Choosing operators to bound the splitting between two spin states: one C–H σ bond and one C–N σ bond of adenine with its C4–H13 bond stretched to 1.60 Å

Adenine (C₅H₅N₅, SMILES Nc1ncnc2[nH]cnc12, with its heavy atoms numbered from the left), with its C4–H13 bond stretched from 1.08 to 1.60 Å. Bond lengths in Å: C4–N5 1.32. We keep 4 electrons in 4 atom-centred combinations of RHF/6-31G orbitals, and freeze the other 66. They are 1 = sp(C4→N5), 2 = sp(N5→C4), 3 = sp(C4→H13), 4 = s(H13).

Let a_p and b_p remove an up and a down electron from orbital p, and E_pq = a_p†a_q + b_p†b_q. Then H = Σ h_pq E_pq + ½ Σ (pq|rs) (E_pq E_rs − δ_qr E_ps) is defined by these rounded integrals, with h_pq = h_qp and (pq|rs) = (qp|rs) = (rs|pq). Any others are set to zero. That can drop small repulsion integrals, apart from their mean field, which we add to h. With that and the rounding, this H is only a model of the active space. Energies are in millihartree.
h11 = −1901, h22 = −1881, h33 = −1866, h44 = −1346, h12 = −662, h13 = −142, h14 = −10, h23 = −16, h24 = −22, h34 = −181
(11|11) = 820, (11|22) = 567, (11|33) = 608, (11|44) = 290, (22|22) = 981, (22|33) = 391, (22|44) = 233, (33|33) = 746, (33|44) = 387, (44|44) = 694
(12|12) = 16, (13|13) = 54, (14|14) = 2, (23|23) = 7, (34|34) = 9
(11|12) = 32, (11|13) = 13, (11|14) = 11, (11|23) = −5, (11|24) = −2, (11|34) = −23, (22|12) = 13, (22|13) = 16, (22|14) = 8, (22|23) = −44, (22|24) = −3, (22|34) = −11, (33|13) = 26, (33|23) = 20, (33|34) = −9, (44|13) = 13, (44|14) = −15, (44|23) = 10, (44|24) = 4
(12|13) = 3, (12|23) = −2, (13|14) = −5, (13|23) = −4, (13|34) = 2

Let E₁ be the lowest energy of this finite-basis H for 4 electrons with total spin 0 (sector 1), and E₂ that for 4 electrons with total spin 1 (sector 2), in the same orbitals. To bound E₂ − E₁ we need both energies from both sides. ⟨H⟩ is linear in the moments γ_pq = ⟨E_pq⟩ and Γ(pq|rs) = ⟨E_pq E_rs⟩ − δ_qr γ_ps, the spin-free one- and two-electron reduced density matrices (RDMs). As H is real, we can take the state to be real, with γ_pq = γ_qp and Γ(pq|rs) = Γ(rs|pq) = Γ(qp|sr). Minimizing ⟨H⟩ over all values of the moments that meet a chosen set of necessary conditions is a semidefinite program, and gives a lower bound (the variational 2-RDM method, or bootstrap).

Our operators are the excitations E_pq, the triplet excitations M_pq = √6 b_p†a_q, the singlet pairs S_pq = b_q a_p + b_p a_q, the triplet pairs T_pq = √6 a_q a_p, the hole pairs S† and T†, and c_p = √2 a_p and c†. The square roots only clear fractions. Averaging a state over all directions of its spin leaves γ and Γ unchanged, so we always do so, for trial states too. Then γ and Γ determine the averages of our operators' products. Normal ordering gives
⟨E_pq†E_rs⟩ = δ_pr γ_qs + Γ(qp|rs)
⟨M_pq†M_rs⟩ = 3δ_pr γ_qs − Γ(qp|rs) − 2Γ(qs|rp)
⟨T_pq†T_rs⟩ = Γ(pr|qs) − Γ(ps|qr)

The N-representability conditions that we impose are:
- Sum rules, two for the number of electrons and one for the total spin: in sector 1, Σ γ_pp = 4, Σ_r Γ(pq|rr) = 3γ_pq and Σ_r Γ(pr|rq) = 0, and in sector 2, Σ γ_pp = 4, Σ_r Γ(pq|rr) = 3γ_pq and Σ Γ(pq|qp) = −4.
- Box bounds: 0 ≤ γ_pp ≤ 2, 0 ≤ Γ(pp|qq) ≤ 4, and any other γ is within ±1 and Γ within ±2.
- ⟨A†A⟩ ≥ 0 for each single operator A above.
- The square O†O has ⟨O†O⟩ ≥ 0 for every real combination O of the operators in a chosen basis, so that their moment matrix ⟨A†B⟩ is positive semidefinite. It has a block for each type of operator, and the constant 1 counts as type E. Complete blocks give the P (S, T), Q (S†, T†) and G (E, M) conditions.

This H is small enough to diagonalize, so we do that first. To make a trial state for each sector, we take the main kets of its exact lowest state, and optimize and round their amplitudes. Each trial state, which we don't normalize, gives an upper bound. In its kets, pq creates the singlet pair a_p†b_q† + a_q†b_p†, pp creates a_p†b_p†, and a lone p creates a_p†.
ψ₁ = 100|12 34⟩ + 97|22 34⟩ + 78|11 34⟩ + 78|22 33⟩ + 75|12 33⟩ + 61|12 44⟩ + 56|22 44⟩ + 55|11 33⟩ + 52|11 44⟩ − 8|24 33⟩ − 5|11 24⟩ − 5|14 33⟩ + 4|23 44⟩ + 3|13 44⟩ + 3|14 22⟩ + 2|13 24⟩
Its energy is U₁ ≈ −5956.208, and its correlation energy, counted from the determinant of its most occupied natural orbitals, is 43. The orbitals hold 0.90, 1.10, 1.07 and 0.93 electrons.

ψ₂ = 50|12 3 4⟩ + 49|22 3 4⟩ + 39|11 3 4⟩ − 8|33 2 4⟩ − 5|33 1 4⟩ − 4|11 2 4⟩ + 3|22 1 4⟩ + 3|44 1 3⟩ + 3|44 2 3⟩ − 2|11 2 3⟩ + 2|22 1 3⟩
Its energy is U₂ ≈ −5681.533, and its correlation energy, counted from the determinant of its most occupied natural orbitals, is 11.1. The orbitals hold 0.90, 1.09, 1.01 and 1.00 electrons. We also solve each sector with complete blocks beforehand, and use those bounds and the exact energies to decide when to stop.

Each sector's gap is its U minus its lower bound, a gain is a rise of that bound, and the window on E₂ − E₁ is the sum of the two gaps. We use one basis for both sectors. We start with these operators in the basis:
Complete blocks: S, S†, T†
The bounds are then −5980.76 and −5716.1.

At each step we look for single operators or groups of up to three that would rule out either sector's minimizer, and shortlist them by cheap estimates that use the trial states. We try each candidate by solving both sectors again, and keep the one that narrows the window most per operator. Those that we show or work through are picked afterwards: the winner, the best for each sector alone, and a sample that favours the better ones. We give each with the lowest eigenvalue that its block would have at each sector's minimizer. It can gain only where that is negative. Choices are made before rounding, and ties or very near ties are broken arbitrarily. Gains, losses and computed bounds follow from the rounded gaps, so a very small gain or loss shows as zero. Moments, matrix entries, weights and other diagnostics are each rounded from unrounded values, so they can disagree in the last digits, or show as zero when small. Numbers are computed in floating point unless they are called proved. Proved bounds are rounded outwards, and their differences come from the printed numbers. By the minimizer we mean the optimal moments, taken near their analytic centre if they aren't unique.

The dual solution is a certificate: it writes ⟨H⟩ as the bound plus nonnegative terms, such as weighted squares. A term's slack is its value in ψ, so the slacks add up to the gap and show where the bound, or ψ, falls short. In a tight certificate, an operator's square can therefore have a large weight only if the operator nearly annihilates ψ. A certificate's split into squares isn't unique, so squares that we quote in different places can come from different splits.

Step 1. The gaps are 24.55 and 34.6. We try 18 candidates, and show 7.
Sector 2. Slack in each block or other part of the certificate, leaving out any that rounds to zero: single operators 0.8, S 3.8, S† 4.9, T† 25.1.
The minimizer in sector 2 has Γ(22|33) = 1.53 (1.10 in ψ₂). For A = E22, B = E33 and C = E21,
⟨A†A⟩ = γ22 + Γ(22|22) = 1.56
⟨A†B⟩ = Γ(22|33) = 1.53, ⟨B†B⟩ = γ33 + Γ(33|33) = 1.08
⟨A†C⟩ = γ12 + Γ(12|22) = 1.42, ⟨B†C⟩ = Γ(12|33) = 0.88, ⟨C†C⟩ = γ11 + Γ(12|21) = 1.46
So O = A − 0.9B − 0.4C has ⟨O†O⟩ = −0.59, against 0.20 in ψ₂.
add | eigenvalue in sector 1 | in sector 2 | gain in sector 1 | in sector 2
E11, E21, E44 | 0.027 | −0.34 | 0.00 | 22.8
E14, E24 | −0.0046 | −0.16 | 0.22 | 8.0
E21, E22, E33 | −0.062 | −0.31 | 10.43 | 20.2
E41, E42 | −0.0073 | −0.15 | 0.84 | 7.1
M11, M21 | −0.018 | 0.18 | 0.75 | 0.0
M21, M22 | −0.018 | 0.18 | 0.71 | 0.0
M33, M44 | −0.017 | 2.3 | 0.68 | 0.0
We keep E21, E22 and E33. The operator E22 − 1.1 E21 takes an electron from the antibonding combination of sp(N5→C4) and sp(C4→N5), φ2 − 1.1φ1 (where φ_p is orbital p), which holds only 0.013 electrons. So its square averages to only 0.031 in ψ₂, against 1.6 for E22 alone. The new certificate in sector 2 has E22 in the square of E22 − 0.76 E21 − 0.4 E33, with weight 129.

Step 2. The gaps are 14.12 and 14.37. We try 22 candidates, and show 8.
The minimizer in sector 1 has Γ(22|33) = 1.25 (1.19 in ψ₁) and Γ(22|22) = 0.48 (0.54 in ψ₁). For A = E22, B = E33, C = E21 and D = E34,
⟨A†A⟩ = γ22 + Γ(22|22) = 1.573
⟨A†B⟩ = Γ(22|33) = 1.250, ⟨B†B⟩ = γ33 + Γ(33|33) = 1.476
⟨A†C⟩ = γ12 + Γ(12|22) = 1.519, ⟨B†C⟩ = Γ(12|33) = 1.049, ⟨C†C⟩ = γ11 + Γ(12|21) = 1.519
⟨A†D⟩ = Γ(22|34) = 0.993, ⟨B†D⟩ = γ34 + Γ(33|34) = 1.461, ⟨C†D⟩ = Γ(12|34) = 0.842, ⟨D†D⟩ = γ44 + Γ(34|43) = 1.60
So O = A − 0.8B − 0.7C + 0.5D has ⟨O†O⟩ = −0.055, against 0.058 in ψ₁.
add | eigenvalue 1 | eigenvalue 2 | gain 1 | gain 2
E11, E12 | −0.033 | −0.026 | 9.72 | 3.06
E11, E12, E34 | −0.049 | −0.057 | 10.22 | 3.29
E13 | −0.00021 | −0.011 | 0.05 | 1.45
E31 | 0 | −0.0050 | 0.00 | 0.48
E34 | −0.023 | −0.029 | 2.52 | 0.19
E44 | −0.000001 | −0.031 | 0.00 | 2.81
M33, M43 | −0.023 | 2.0 | 2.44 | 0.00
T12, T14, T23 | 0 | −0.059 | 0.00 | 2.69
We keep E11 and E12. The operator E12 − 1.1 E11 takes an electron from the antibonding combination of sp(N5→C4) and sp(C4→N5), φ2 − 1.1φ1, which holds only 0.010 electrons. So its square averages to only 0.032 in ψ₁, against 1.7 for E12 alone. The new certificate in sector 1 has E12 in the square of E22 − 0.88 E21 − 0.8 E11 + 0.67 E12 + …, with weight 209, and its cross terms with E12 supply −222 of the coefficient −1324 of γ12 in ⟨H⟩.

Step 3. The gaps are 4.40 and 11.31. We try 20 candidates, and show 8.
Sector 1. Terms with most slack, taking at most one from each block: the square of S13 − 0.82 S23 − 0.27 S24 + 0.25 S14 + … with weight 80 has 1.0; the square of S23† + 0.98 S13† − 0.42 S24† − 0.36 S14† + … with weight 48 has 0.8; the square of T34† − 0.72 T12† + 0.34 T24† + 0.22 T23† + … with weight 44 has 0.5.
Sector 2. Slack by part: single operators 0.8, E 0.8, S 2.9, S† 3.5, T† 3.3.
The minimizer in sector 2 has Γ(11|34) = 0.07 (0.00 in ψ₂; coefficient −46 in ⟨H⟩, counting every term with this moment). For A = E43, B = E11, C = E12 and D = E22,
⟨A†A⟩ = γ33 + Γ(34|43) = 0.029
⟨A†B⟩ = Γ(11|34) = 0.067, ⟨B†B⟩ = γ11 + Γ(11|11) = 1.205
⟨A†C⟩ = Γ(12|34) = 0.006, ⟨B†C⟩ = γ12 + Γ(11|12) = 1.391, ⟨C†C⟩ = γ22 + Γ(12|21) = 1.69
⟨A†D⟩ = Γ(22|34) = −0.04, ⟨B†D⟩ = Γ(11|22) = 0.59, ⟨C†D⟩ = Γ(12|22) = 0.55, ⟨D†D⟩ = γ22 + Γ(22|22) = 1.61
So O = A − 0.8B + 0.6C + 0.1D has ⟨O†O⟩ = −0.047, against 0.029 in ψ₂.
add | eigenvalue 1 | eigenvalue 2 | gain 1 | gain 2
E24 | −0.00038 | −0.00052 | 0.13 | 0.05
E31, E32 | −0.0014 | −0.10 | 0.10 | 4.23
E34 | −0.024 | −0.047 | 0.50 | 0.23
E43 | −0.0011 | −0.047 | 0.02 | 0.18
M11, M22, M41 | −0.011 | −0.0057 | 0.48 | 0.06
M21, M34, M44 | −0.012 | 0.92 | 0.75 | 0.00
M33, M41, M44 | −0.011 | 1.3 | 0.48 | 0.00
T12, T23 | 0.0004 | −0.057 | 0.00 | 4.32
We keep E31 and E32. The operator E32 − 1.1 E31 takes an electron from the antibonding combination of sp(N5→C4) and sp(C4→N5), φ2 − 1.1φ1, which holds only 0.013 electrons. So its square averages to only 0.016 in ψ₂, against 0.55 for E32 alone. The new certificate in sector 2 has E32 in the square of E22 − 0.72 E21 − 0.67 E11 − 0.43 E33 + 0.25 E32 − 0.24 E31 + …, with weight 84, and its cross terms with E32 supply −17 of the coefficient −32 of γ23 in ⟨H⟩.

Step 4. The gaps are 4.30 and 7.08. We try 18 candidates, and show 9.
Sector 2. Slack by part: single operators 0.3, E 0.4, S 2.3, S† 2.4, T† 1.7.
The minimizer in sector 2 has Γ(11|34) = 0.10 (0.00 in ψ₂; coefficient −46 in ⟨H⟩). For A = E34, B = E11 and C = E12,
⟨A†A⟩ = γ44 + Γ(34|43) = 0.011
⟨A†B⟩ = Γ(11|34) = 0.101, ⟨B†B⟩ = γ11 + Γ(11|11) = 1.20
⟨A†C⟩ = Γ(12|43) = 0.021, ⟨B†C⟩ = γ12 + Γ(11|12) = 1.40, ⟨C†C⟩ = γ22 + Γ(12|21) = 1.68
So O = A − 0.7B + 0.5C has ⟨O†O⟩ = −0.081, against 0.032 in ψ₂.
add | eigenvalue 1 | eigenvalue 2 | gain 1 | gain 2
E13 | −0.00023 | −0.000041 | 0.08 | 0.00
E34 | −0.022 | −0.10 | 0.50 | 0.95
E41 | −0.011 | −0.014 | 0.10 | 1.00
E42 | −0.0060 | −0.0043 | 0.05 | 0.17
E43 | −0.0023 | −0.10 | 0.06 | 0.40
M33, M43 | −0.010 | 2.0 | 0.45 | 0.00
T12, T13 | 0.0004 | −0.010 | 0.00 | 0.51
T12, T13, T14 | 0 | −0.030 | 0.00 | 1.50
T12, T23 | 0.0002 | −0.010 | 0.00 | 0.54
We keep E34, which moves an electron from s(H13) to sp(C4→H13). To see why E34 and E31 go together, note that E34|44 2 3⟩ = E31|12 3 4⟩. These kets have amplitudes 3 and 50 in ψ₂, so they cancel in E34 − 0.06 E31. Its square averages to 0.0028 in ψ₂, against 0.0047 for E34 alone. The new certificate in sector 2 has E34 in the square of E34 + 0.36 E33 − 0.26 E11 − 0.15 E31 + …, with weight 39, and its cross terms with E34 supply −20 of the coefficient −46 of Γ(11|34) in ⟨H⟩.

Step 5. The gaps are 3.80 and 6.13. We try 17 candidates, and show 10.
Sector 2. Terms with most slack: the square of S13 − 0.82 S23 − 0.63 S14 + 0.54 S24 + … with weight 78 has 1.1; the square of S23† + 0.95 S13† − 0.66 S12† − 0.64 S22† + … with weight 82 has 1.1; the square of E34 − 0.82 E11 + 0.76 E22 + 0.63 E12 + … with weight 26 has 0.8.
The minimizer in sector 1 has γ34 = 0.934 (0.928 in ψ₁; coefficient −362 in ⟨H⟩). For A = E33, B = E44, C = E34 and D = E43,
⟨A†A⟩ = γ33 + Γ(33|33) = 1.4707
⟨A†B⟩ = Γ(33|44) = 0.6788, ⟨B†B⟩ = γ44 + Γ(44|44) = 1.1887
⟨A†C⟩ = γ34 + Γ(33|34) = 1.4516, ⟨B†C⟩ = Γ(34|44) = 0.4168, ⟨C†C⟩ = γ44 + Γ(34|43) = 1.6025
⟨A†D⟩ = Γ(33|34) = 0.5178, ⟨B†D⟩ = γ34 + Γ(34|44) = 1.3506, ⟨C†D⟩ = Γ(34|34) = 0.3189, ⟨D†D⟩ = γ33 + Γ(34|43) = 1.743
So O = A − B − 0.8C + 0.62D has ⟨O†O⟩ = −0.0073, against 0.0078 in ψ₁.
add | eigenvalue 1 | eigenvalue 2 | gain 1 | gain 2
E14 | −0.00024 | −0.0035 | 0.08 | 0.16
E23 | −0.00022 | −0.0025 | 0.08 | 0.10
E24 | −0.00019 | −0.0031 | 0.06 | 0.12
E41 | −0.0054 | −0.012 | 0.05 | 0.59
E42 | −0.0026 | −0.0025 | 0.01 | 0.02
E43 | −0.0043 | −0.10 | 0.03 | 0.33
E43, E44 | −0.011 | −0.10 | 0.86 | 0.62
M11, M22, M32 | −0.010 | −0.0042 | 0.39 | 0.06
T12, T14, T24 | 0.0008 | −0.068 | 0.00 | 0.64
T12, T23 | 0.0004 | −0.0068 | 0.00 | 0.27
We keep E43 and E44. The operator E43 − 1.1 E44 takes an electron from the antibonding combination of sp(C4→H13) and s(H13), φ3 − 1.1φ4, which holds only 0.07 electrons. So its square averages to only 0.22 in ψ₁, against 1.7 for E43 alone. The new certificate in sector 1 has E43 in the square of E44 − 0.69 E33 + 0.65 E34 − 0.52 E43 + …, with weight 138, and its cross terms with E43 supply −144 of the coefficient −362 of γ34 in ⟨H⟩.

Step 6. The gaps are 2.942 and 5.51. We try 14 candidates, and show 9.
Sector 1. Slack by part: E 0.25, S 1.48, S† 0.96, T† 0.25.
Sector 1. Terms with most slack: the square of S13 − 0.77 S23 − 0.3 S24 + 0.26 S14 + … with weight 70 has 0.9; the square of S13† + 0.98 S23† − 0.39 S22† − 0.28 S12† + … with weight 40 has 0.5.
The minimizer in sector 2 has Γ(12|21) = 0.577 (0.548 in ψ₂; coefficient 16 in ⟨H⟩). For A = T12, B = T14 and C = T23,
⟨A†A⟩ = Γ(11|22) − Γ(12|21) = 0
⟨A†B⟩ = Γ(11|24) − Γ(12|41) = 0.13, ⟨B†B⟩ = Γ(11|44) − Γ(14|41) = 1.35
⟨A†C⟩ = Γ(12|23) − Γ(13|22) = −0.12, ⟨B†C⟩ = Γ(12|43) − Γ(13|42) = 0.01, ⟨C†C⟩ = Γ(22|33) − Γ(23|32) = 1.63
So O = A − 0.1B + 0.1C has ⟨O†O⟩ = −0.020, against 0.0060 in ψ₂.
add | eigenvalue 1 | eigenvalue 2 | gain 1 | gain 2
E13 | −0.00046 | −0.0031 | 0.110 | 0.29
E13, E23 | −0.00057 | −0.033 | 0.113 | 0.63
E14 | −0.00042 | −0.0043 | 0.102 | 0.06
E14, E24 | −0.0020 | −0.042 | 0.159 | 0.64
E24 | −0.00056 | −0.0029 | 0.105 | 0.06
E41, E42 | −0.0093 | −0.039 | 0.153 | 0.67
M11, M12, M34 | −0.0068 | −0.0080 | 0.288 | 0.19
M12, M34, M44 | −0.0050 | 1.6 | 0.185 | 0.00
T12, T14, T23 | 0 | −0.022 | 0.000 | 1.23
We keep E41 and E42. The operator E42 − 1.1 E41 takes an electron from the antibonding combination of sp(N5→C4) and sp(C4→N5), φ2 − 1.1φ1, which holds only 0.013 electrons. So its square averages to only 0.012 in ψ₂, against 0.54 for E42 alone. The new certificate in sector 2 has E42 in the square of E41 − 0.89 E42 − 0.83 E22 + 0.73 E21 + …, with weight 7.5.

Step 7. The gaps are 2.789 and 4.84. We try 12 candidates, and show 4.
The minimizer in sector 1 has Γ(13|42) = −0.43 (−0.47 in ψ₁; coefficient 0 in ⟨H⟩) and Γ(11|22) = 0.565 (0.557 in ψ₁). For A = M21, B = M22 and C = M43,
⟨A†A⟩ = 3γ11 − 2Γ(11|22) − Γ(12|21) = 1.0113
⟨A†B⟩ = 3γ12 − 3Γ(12|22) = 1.3076, ⟨B†B⟩ = 3γ22 − 3Γ(22|22) = 1.696
⟨A†C⟩ = −Γ(12|43) − 2Γ(13|42) = −0.103, ⟨B†C⟩ = −Γ(22|34) − 2Γ(23|42) = 0.012, ⟨C†C⟩ = 3γ33 − 2Γ(33|44) − Γ(34|43) = 1.19
So O = A − 0.8B + 0.1C has ⟨O†O⟩ = −0.0060, against 0.014 in ψ₁.
add | eigenvalue 1 | eigenvalue 2 | gain 1 | gain 2
E23 | −0.00057 | −0.00017 | 0.091 | 0.02
E24 | −0.00073 | −0.000023 | 0.078 | 0.00
M21, M22, M43 | −0.0046 | −0.0070 | 0.189 | 0.24
T12, T23, T24 | 0.0002 | −0.013 | 0.000 | 0.63
We keep T12, T23 and T24. Note that T12|11 2 4⟩ = T23|12 3 4⟩. These kets have amplitudes −4 and 50 in ψ₂, so they cancel in T12 + 0.08 T23. Its square averages to 0.0031 in ψ₂, against 0.011 for T12 alone. The new certificate in sector 2 has T23 in the square of T12 + 0.07 T23 − 0.05 T24, with weight 85.

Step 8. The gaps are 2.789 and 4.21. We try 13 candidates, and show 10.
The minimizer in sector 1 has Γ(14|32) = −0.50 (−0.45 in ψ₁; coefficient 0 in ⟨H⟩) and Γ(11|22) = 0.565 (0.557 in ψ₁). For A = M21, B = M22 and C = M34,
⟨A†A⟩ = 3γ11 − 2Γ(11|22) − Γ(12|21) = 1.0113
⟨A†B⟩ = 3γ12 − 3Γ(12|22) = 1.3076, ⟨B†B⟩ = 3γ22 − 3Γ(22|22) = 1.696
⟨A†C⟩ = −Γ(12|34) − 2Γ(14|32) = 0.093, ⟨B†C⟩ = −Γ(22|34) − 2Γ(23|42) = 0.012, ⟨C†C⟩ = 3γ44 − 2Γ(33|44) − Γ(34|43) = 0.77
So O = A − 0.77B − 0.1C has ⟨O†O⟩ = −0.0059, against 0.010 in ψ₁.
add | eigenvalue 1 | eigenvalue 2 | gain 1 | gain 2
E13 | −0.00078 | −0.00012 | 0.090 | 0.01
E13, E23 | −0.0021 | −0.0011 | 0.131 | 0.01
E14 | −0.00053 | −0.00010 | 0.084 | 0.01
E14, E24 | −0.0024 | −0.0010 | 0.160 | 0.03
E23 | −0.00057 | −0.00011 | 0.091 | 0.01
M21, M22, M34 | −0.0035 | 0.0069 | 0.102 | 0.00
M21, M22, M43 | −0.0046 | 0.0067 | 0.189 | 0.00
T13 | 0.0002 | −0.000041 | 0.000 | 0.00
T13, T14 | 0 | −0.000076 | 0.000 | 0.01
T34 | 0 | −0.000002 | 0.000 | 0.00
We keep E13, which moves an electron from sp(C4→H13) to sp(C4→N5).

Step 9. The gaps are 2.699 and 4.20. We try 9 candidates.
Sector 2. Slack by part: E 0.28, S 1.87, S† 1.86, T 0.02, T† 0.17.
Sector 2. Terms with most slack: the square of S13 − 0.8 S23 − 0.37 S14 + 0.31 S24 + … with weight 85 has 1.0; the square of S23† + 0.99 S13† − 0.48 S22† − 0.42 S12† + … with weight 75 has 0.9.
Sector 2. The off-diagonal moments that lower the minimizer's energy most, relative to ψ₂, are γ34 = 0.017 (0.006 in ψ₂; coefficient −362 in ⟨H⟩), Γ(13|31) = −0.49 (−0.45 in ψ₂; coefficient 54 in ⟨H⟩) and Γ(11|34) = 0.014 (0.004 in ψ₂; coefficient −46 in ⟨H⟩).
The minimizer in sector 1 has Γ(13|42) = −0.43 (−0.47 in ψ₁; coefficient 0 in ⟨H⟩) and Γ(11|22) = 0.564 (0.557 in ψ₁). For A = M21, B = M22 and C = M43,
⟨A†A⟩ = 3γ11 − 2Γ(11|22) − Γ(12|21) = 1.0125
⟨A†B⟩ = 3γ12 − 3Γ(12|22) = 1.3075, ⟨B†B⟩ = 3γ22 − 3Γ(22|22) = 1.696
⟨A†C⟩ = −Γ(12|43) − 2Γ(13|42) = −0.107, ⟨B†C⟩ = −Γ(22|34) − 2Γ(23|42) = 0.012, ⟨C†C⟩ = 3γ33 − 2Γ(33|44) − Γ(34|43) = 1.19
So O = A − 0.8B + 0.1C has ⟨O†O⟩ = −0.0055, against 0.014 in ψ₁.
add | eigenvalue 1 | eigenvalue 2 | gain 1 | gain 2
E14 | −0.00032 | −0.00031 | 0.004 | 0.01
E14, E23 | −0.0033 | −0.00052 | 0.096 | 0.02
E14, E24 | −0.0036 | −0.00072 | 0.100 | 0.02
E23 | −0.0017 | −0.00052 | 0.041 | 0.00
E23, E24 | −0.0037 | −0.00052 | 0.094 | 0.02
E24 | −0.0019 | −0.00029 | 0.025 | 0.01
M21, M22, M43 | −0.0044 | 0.0071 | 0.160 | 0.00
T13 | 0.0002 | −0.000053 | 0.000 | 0.01
T14 | 0 | −0.000010 | 0.000 | 0.00
We keep E14 and E24. Note that E24|12 34⟩ = −E14|22 34⟩ and E24|13 24⟩ = 2 E14|22 34⟩. In ψ₁, |12 34⟩, |13 24⟩ and |22 34⟩ have amplitudes 100, 2 and 97, so they cancel in E24 + 0.99 E14. Its square averages to 0.020 in ψ₁, against 0.42 for E24 alone. The new certificate in sector 1 has E14 in the square of E31 + 0.95 E11 − 0.83 E24 − 0.54 E14 + …, with weight 20, and its cross terms with E14 supply all of the coefficient −20 of γ14 in ⟨H⟩.

Step 10. The gaps are 2.599 and 4.18. We try 7 candidates.
The minimizer in sector 1 has Γ(11|22) = 0.565 (0.557 in ψ₁) and Γ(13|42) = −0.43 (−0.47 in ψ₁; coefficient 0 in ⟨H⟩). For A = M21, B = M22 and C = M43,
⟨A†A⟩ = 3γ11 − 2Γ(11|22) − Γ(12|21) = 1.0102
⟨A†B⟩ = 3γ12 − 3Γ(12|22) = 1.3075, ⟨B†B⟩ = 3γ22 − 3Γ(22|22) = 1.697
⟨A†C⟩ = −Γ(12|43) − 2Γ(13|42) = −0.101, ⟨B†C⟩ = −Γ(22|34) − 2Γ(23|42) = 0.014, ⟨C†C⟩ = 3γ33 − 2Γ(33|44) − Γ(34|43) = 1.19
So O = A − 0.8B + 0.1C has ⟨O†O⟩ = −0.0063, against 0.014 in ψ₁.
add | eigenvalue 1 | eigenvalue 2 | gain 1 | gain 2
E23 | −0.0024 | −0.000078 | 0.080 | 0.00
M11, M12, M43 | −0.0040 | 0.0046 | 0.209 | 0.00
M11, M12, M44 | −0.0017 | 0.0047 | 0.055 | 0.00
M11, M21, M43 | −0.0047 | 0.010 | 0.226 | 0.00
M21, M22, M43 | −0.0049 | 0.0066 | 0.233 | 0.00
T13 | 0.0001 | −0.000088 | 0.000 | 0.01
T14 | 0 | −0.000008 | 0.000 | 0.00
We keep E23, which moves an electron from sp(C4→H13) to sp(N5→C4). Note that E23|12 34⟩ = −E13|22 34⟩ and E23|13 24⟩ = −E13|22 34⟩. In ψ₁, |12 34⟩, |13 24⟩ and |22 34⟩ have amplitudes 100, 2 and 97, so they cancel in E23 + 1.1 E13. Its square averages to 0.038 in ψ₁, against 0.49 for E23 alone. The new certificate in sector 1 has E23 in the square of E13 − 0.87 E42 + 0.86 E23 + 0.79 E44 + …, with weight 13, and its cross terms with E23 supply 18 of the coefficient 20 of Γ(23|44) in ⟨H⟩.

Step 11. The gaps are 2.519 and 4.18. We try 8 candidates.
The minimizer in sector 1 has Γ(11|22) = 0.565 (0.557 in ψ₁) and Γ(13|42) = −0.43 (−0.47 in ψ₁; coefficient 0 in ⟨H⟩). For A = M21, B = M22 and C = M43,
⟨A†A⟩ = 3γ11 − 2Γ(11|22) − Γ(12|21) = 1.0097
⟨A†B⟩ = 3γ12 − 3Γ(12|22) = 1.3076, ⟨B†B⟩ = 3γ22 − 3Γ(22|22) = 1.697
⟨A†C⟩ = −Γ(12|43) − 2Γ(13|42) = −0.100, ⟨B†C⟩ = −Γ(22|34) − 2Γ(23|42) = 0.011, ⟨C†C⟩ = 3γ33 − 2Γ(33|44) − Γ(34|43) = 1.19
So O = A − 0.8B + 0.1C has ⟨O†O⟩ = −0.0062, against 0.014 in ψ₁.
add | eigenvalue 1 | eigenvalue 2 | gain 1 | gain 2
M11, M21, M34 | −0.0046 | 0.010 | 0.172 | 0.00
M11, M21, M43 | −0.0047 | 0.010 | 0.216 | 0.00
M11, M33, M34 | −0.0013 | 1.7 | 0.013 | 0.00
M21, M22, M34 | −0.0045 | 0.0069 | 0.181 | 0.00
M21, M22, M43 | −0.0049 | 0.0066 | 0.240 | 0.00
M22, M33, M34 | −0.0014 | 1.7 | 0.015 | 0.00
T13 | 0.0001 | −0.000091 | 0.000 | 0.01
T14 | 0 | −0.000008 | 0.000 | 0.01
We keep M21, M22 and M43. Note that M21|11 34⟩ = M22|12 34⟩. These kets have amplitudes 78 and 100 in ψ₁, so they cancel in M21 − 0.78 M22. Its square averages to 0.005 in ψ₁, against 1.0 for M21 alone. The new certificate in sector 1 has M22 in the square of M21 − 0.78 M22 + 0.07 M43, with weight 59, and its cross terms with M22 supply −274 of the coefficient −1324 of γ12 in ⟨H⟩.

With 22 operators added, the gaps are 2.279 and 4.18. We stop here to keep the program small. Complete blocks would leave 0.988 and 3.66. This is what each of the earlier choices is now worth:
operators | loss in sector 1 if removed | in sector 2
E21, E22, E33 | 8.37 | 6.35
E11, E12 | 2.62 | 0.95
E31, E32 | 0.196 | 0.01
E34 | 1.42 | 0.01
E43, E44 | 1.02 | 0.04
E41, E42 | 0.184 | 0.01
T12, T23, T24 | 0.000 | 0.38
E13 | 0.073 | 0.00
E14, E24 | 0.214 | 0.02
E23 | 0.087 | 0.00

The sum-of-squares certificate for the conditions that we chose, rounded to rational numbers and verified in exact arithmetic, proves E₁ ≥ −5958.487. These are some of its main squares:
weight | operator | slack
236 | E22 − 0.78 E21 + 0.6 E12 − 0.57 E11 + … | 0.08
143 | E44 − 0.64 E33 + 0.63 E34 − 0.5 E43 + … | 0.15
132 | S12 − 0.7 S22 − 0.41 S11 − 0.07 S33 + … | 0.11
92 | S12† + 0.6 S11† + 0.54 S22† − 0.13 S23† + … | 0.10

The sum-of-squares certificate for the conditions that we chose, rounded to rational numbers and verified in exact arithmetic, proves E₂ ≥ −5685.71. These are some of its main squares:
weight | operator | slack
233 | E22 − 0.72 E21 + 0.57 E12 − 0.52 E11 + … | 0.34
112 | S12† + 0.61 S22† + 0.57 S11† + 0.17 S24† + … | 0.19
101 | S13 − 0.79 S23 − 0.16 S33 + 0.1 S34 + … | 0.91
83 | S12 − 0.7 S11 − 0.5 S22 − 0.2 S14 + … | 0.19

With the trial states, we have proved −5958.49 ≤ E₁ ≤ −5956.20 and −5685.71 ≤ E₂ ≤ −5681.53, and so 270.49 ≤ E₂ − E₁ ≤ 276.96. In particular, sector 1 is the lower. This holds for this rounded H, and is not a bound for the real molecule. Our earlier diagonalization gave E₂ − E₁ ≈ 274.67.